Building Bazley's bound for ¹A₁, ³A₁ and ³E in BeH₆⁸⁺ (centred octahedron, R = 1.5 bohr)

Two electrons move in the continuum around fixed nuclei: Be and H(2) are the poles of a regular octahedron and H(3), H(4), H(5) and H(6) go round its equator, all at a distance R from H(1) at its centre, where R = 1.5. In atomic units Ĥ = h₁ + h₂ + 1/r₁₂, with h = −∇²/2 − 1/r_H(1) − 4/r_Be − 1/r_H(2) − 1/r_H(3) − 1/r_H(4) − 1/r_H(5) − 1/r_H(6). Energies omit the nuclear repulsion, 5·1/1.5 + 4/1.5 + 8·1/2.1213 + 4·4/2.1213 + 2·1/3 + 4/3 ≈ 19.314. The point group is C4v, with H(1) at (0, 0, −0.45), Be at (0, 0, 1.05), H(2) at (0, 0, −1.95) and H(3) at (1.50, 0, −0.45) and the others placed by symmetry. In each of the sectors ¹A₁ (totally symmetric), ³A₁ and ³E (transforming like x), the levels are E₀ ≤ E₁ ≤ …, with each multiplet counted once. Which configurations carry the lower bound on E₀?

Bounds are rounded outwards (lower ones down, upper ones up). Gaps and percentages come from the printed numbers.

The states of h below −2.17 are counted by the eigenvalues above 1 of its Birman–Schwinger kernel. Expanding that in 1995 Sturmians, with a bound on the rest, shows that eigenvalue number 29 is at most 0.989, so there are only 28: 10×a₁ + 6×e + 3×b₁ + 3×b₂. Gaussian orbitals |i⟩ approximate those, and 4×a₁ + 2×e + b₁ more, marked °, allow for correlation. Bounds on their residuals prove h ≥ Σ eᵢ|i⟩⟨i| − 2.17(1 − P), where P projects on all 37. These are the main ones used below, with their radius about the centre of charge, their mean inverse distance from each kind of centre (which shows where they sit) and their e:

orbital | √⟨r²⟩ | ⟨1/r_H(1)⟩ | ⟨1/r_Be⟩ | ⟨1/r_H(2)⟩ | ⟨1/r_H(3)⟩ | e
1a₁ | 1.12 | 0.68 | 3.99 | 0.34 | 0.47 | −10.910
2a₁ | 1.03 | 1.45 | 0.84 | 0.57 | 0.66 | −6.191
1e | 1.42 | 0.75 | 0.84 | 0.42 | 0.60 | −5.081
3a₁ | 1.56 | 0.88 | 0.76 | 0.90 | 0.56 | −4.564
4a₁ | 1.9 | 0.61 | 0.95 | 0.33 | 0.47 | −4.347
2e | 1.7 | 0.66 | 0.80 | 0.45 | 0.59 | −4.155
5a₁ | 2.0 | 0.81 | 0.71 | 0.42 | 0.56 | −3.789
6a₁ | 2.0 | 0.73 | 0.63 | 1.07 | 0.51 | −3.472
3e | 2.4 | 0.55 | 0.52 | 0.34 | 0.45 | −3.026
4e | 2.2 | 0.54 | 0.50 | 0.57 | 0.48 | −2.931
7a₁ | 2.6 | 0.54 | 0.51 | 0.46 | 0.41 | −2.696
6e | 2.9 | 0.44 | 0.47 | 0.34 | 0.37 | −2.448
11a₁° | 1.9 | 0.75 | 1.77 | 0.72 | 0.52 | −1.757
8e° | 1.8 | 0.58 | 1.80 | 0.33 | 0.45 | −1.537
13a₁° | 2.1 | 1.43 | 1.45 | 0.48 | 0.56 | −1.185
14a₁° | 2.1 | 0.64 | 2.30 | 0.33 | 0.42 | −0.714

Without repulsion a configuration has its bare energy, the sum of its e. A state with an electron outside P is only known to lie above −10.910 − 2.17 = −13.080, a ceiling on every bound from these orbitals. Bazley's projection restores part of the repulsion: by Cauchy–Schwarz, 1/r₁₂ is at least the operator that is (Q r₁₂ Q)⁻¹ on a set Q of configurations and 0 elsewhere, so that replacement lowers every level. A bound is set either by an eigenvalue of the matrix inside Q or by something left outside. Q starts from the lowest configuration. Each later step adds the lowest one outside if that holds the bound down, and otherwise the one that gains most at that step. The first few give a certificate: with their bare energies D on a diagonal and a rounded matrix M ≥ Q r₁₂ Q, completing squares in D + M⁻¹ − x leaves as many negative ones as there are eigenvalues below x. That is done with the exact M⁻¹ and shown rounded, without terms under 0.0005, and rounding M and x can leave it a little below the table's row for the same configurations. The conclusions use each table's last row, and not these short certificates.

¹A₁ has 14·15/2 (a₁⊗a₁) + 8·9/2 (e⊗e) + 4·5/2 (b₁⊗b₁) + 3·4/2 (b₂⊗b₂) = 157 configurations. From above, 128 correlated Gaussians give −19.4687, which leaves 2.3513 to recover from bare (1a₁)².

added to Q | its bare energy | bound set by | E₀ ≥ | recovered
(1a₁)² | −10.910 − 10.910 = −21.820 | Q's matrix | −20.000 | 77.4%
1a₁ 4a₁ | −10.910 − 4.347 = −15.257 | Q's matrix | −19.978 | 78.3%
1a₁ 2a₁ | −10.910 − 6.191 = −17.101 | Q's matrix | −19.961 | 79.1%
1a₁ 5a₁ | −10.910 − 3.789 = −14.699 | Q's matrix | −19.942 | 79.9%
1a₁ 14a₁° | −10.910 − 0.714 = −11.624 | Q's matrix | −19.922 | 80.7%
1a₁ 13a₁° | −10.910 − 1.185 = −12.095 | Q's matrix | −19.907 | 81.4%
1a₁ 11a₁° | −10.910 − 1.757 = −12.667 | Q's matrix | −19.890 | 82.1%
all 157 |  | Q's matrix | −19.716 | 89.5%

For the first three, with x = −19.967:

rows of M | rows of M⁻¹, to four decimals | diagonal of D + M⁻¹ − x
0.551  −0.107  0.104 | 1.8606  0.1236  −0.1152 | 0.0076
−0.107  1.478  −0.143 | 0.1236  0.6910  0.0563 | 5.4010
0.104  −0.143  1.526 | −0.1152  0.0563  0.6684 | 3.5344

The quadratic form is about 5.401(v₂ + 0.023v₁ + 0.010v₃)² + 3.534(v₃ − 0.033v₁)² + 0.0010v₁². Outside Q nothing is below 1a₁ 3a₁ at −15.474, so E₀ ≥ −19.967, against the table's −19.961.

³A₁ has 14·13/2 (a₁⊗a₁) + 8·7/2 (e⊗e) + 4·3/2 (b₁⊗b₁) + 3·2/2 (b₂⊗b₂) = 128 configurations. From above, 128 correlated Gaussians give −16.3831, which leaves 0.7179 to recover from bare 1a₁ 2a₁.

added to Q | its bare energy | bound set by | E₀ ≥ | recovered
1a₁ 2a₁ | −10.910 − 6.191 = −17.101 | Q's matrix | −16.461 | 89.1%
1a₁ 3a₁ | −10.910 − 4.564 = −15.474 | Q's matrix | −16.437 | 92.5%
1a₁ 6a₁ | −10.910 − 3.472 = −14.382 | Q's matrix | −16.434 | 92.9%
1a₁ 4a₁ | −10.910 − 4.347 = −15.257 | Q's matrix | −16.431 | 93.3%
2a₁ 4a₁ | −6.191 − 4.347 = −10.538 | Q's matrix | −16.428 | 93.7%
1a₁ 5a₁ | −10.910 − 3.789 = −14.699 | Q's matrix | −16.426 | 94.0%
1a₁ 7a₁ | −10.910 − 2.696 = −13.606 | Q's matrix | −16.424 | 94.3%
all 128 |  | Q's matrix | −16.404 | 97.1%

For the first three, with x = −16.434:

rows of M | rows of M⁻¹, to four decimals | diagonal of D + M⁻¹ − x
1.563  −0.421  −0.057 | 0.6848  0.1590  0.0588 | 0.0178
−0.421  2.061  −0.669 | 0.1590  0.5689  0.1577 | 1.5289
−0.057  −0.669  2.471 | 0.0588  0.1577  0.4487 | 2.5007

The quadratic form is about 2.501(v₃ + 0.024v₁ + 0.063v₂)² + 1.519(v₂ + 0.102v₁)² + 0.0005v₁². Outside Q nothing is below 1a₁ 4a₁ at −15.257, so E₀ ≥ −16.434.

³E has 14·8 (a₁⊗e) + 8·4 (e⊗b₁) + 8·3 (e⊗b₂) = 168 configurations. From above, 128 correlated Gaussians give −15.2657, which leaves 0.7253 to recover from bare 1a₁ 1e.

added to Q | its bare energy | bound set by | E₀ ≥ | recovered
1a₁ 1e | −10.910 − 5.081 = −15.991 | Q's matrix | −15.338 | 90.0%
1a₁ 2e | −10.910 − 4.155 = −15.065 | Q's matrix | −15.323 | 92.1%
1a₁ 3e | −10.910 − 3.026 = −13.936 | Q's matrix | −15.313 | 93.5%
1e 4a₁ | −5.081 − 4.347 = −9.428 | Q's matrix | −15.310 | 93.9%
1a₁ 8e° | −10.910 − 1.537 = −12.447 | Q's matrix | −15.307 | 94.3%
1a₁ 6e | −10.910 − 2.448 = −13.358 | Q's matrix | −15.304 | 94.7%
2a₁ 2e | −6.191 − 4.155 = −10.346 | Q's matrix | −15.303 | 94.9%
all 168 |  | Q's matrix | −15.288 | 96.9%

For the first three, with x = −15.314:

rows of M | rows of M⁻¹, to four decimals | diagonal of D + M⁻¹ − x
1.532  −0.447  −0.275 | 0.7165  0.1725  0.0749 | 0.0395
−0.447  1.800  0.131 | 0.1725  0.5994  −0.0133 | 0.8484
−0.275  0.131  2.330 | 0.0749  −0.0133  0.4388 | 1.8168

The quadratic form is about 1.817(v₃ + 0.041v₁ − 0.007v₂)² + 0.848(v₂ + 0.204v₁)² + 0.0011v₁². Outside Q nothing is below 1a₁ 4e at −13.841, so E₀ ≥ −15.314, against the table's −15.313.

Taking out of the full Q every configuration with an orbital of one symmetry lowers the bounds by:

orbitals | ¹A₁ | ³A₁ | ³E
a₁ | 2.104 (to bare (1a₁)²) | 0.697 (to bare 1a₁ 2a₁) | 0.703 (to bare 1a₁ 1e)
e | 0.045 | 0.004 | 0.703 (to bare 1a₁ 1e)
b₁ | under 0.001 | under 0.001 | 0.001
b₂ | under 0.001 | under 0.001 | 0.001

The full bounds took 46 s. In the vector that attains each (uncertified), the slack comes from the projected repulsion and from replacing h by e. Those two parts reach from the unrounded bound up to that vector's own true energy, and so need not add up to the gap to the Gaussians' upper bound. That gap is also given relative to the ionization energy (the ion's ground energy, from a separate trial function, less this level's upper bound: −10.899 + 19.468 = 8.569 for ¹A₁, −10.899 + 16.383 = 5.484 for ³A₁, −10.899 + 15.265 = 4.366 for ³E).

sector | leading weights | true − projected repulsion | ⟨h₁ + h₂⟩ − bare | gap
¹A₁ | (1a₁)² 0.989, 1a₁ 2a₁ 0.0036, 1a₁ 4a₁ 0.0020 | 2.2705 − 2.0271 = 0.2434 | 0.0292 | 0.2473 (2.9%)
³A₁ | 1a₁ 2a₁ 0.984, 1a₁ 3a₁ 0.013, 1a₁ 4a₁ 0.00096 | 0.6749 − 0.6678 = 0.0071 | 0.0149 | 0.0209 (0.38%)
³E | 1a₁ 1e 0.943, 1a₁ 2e 0.052, 1a₁ 3e 0.0027 | 0.6539 − 0.6449 = 0.0090 | 0.0143 | 0.0223 (0.51%)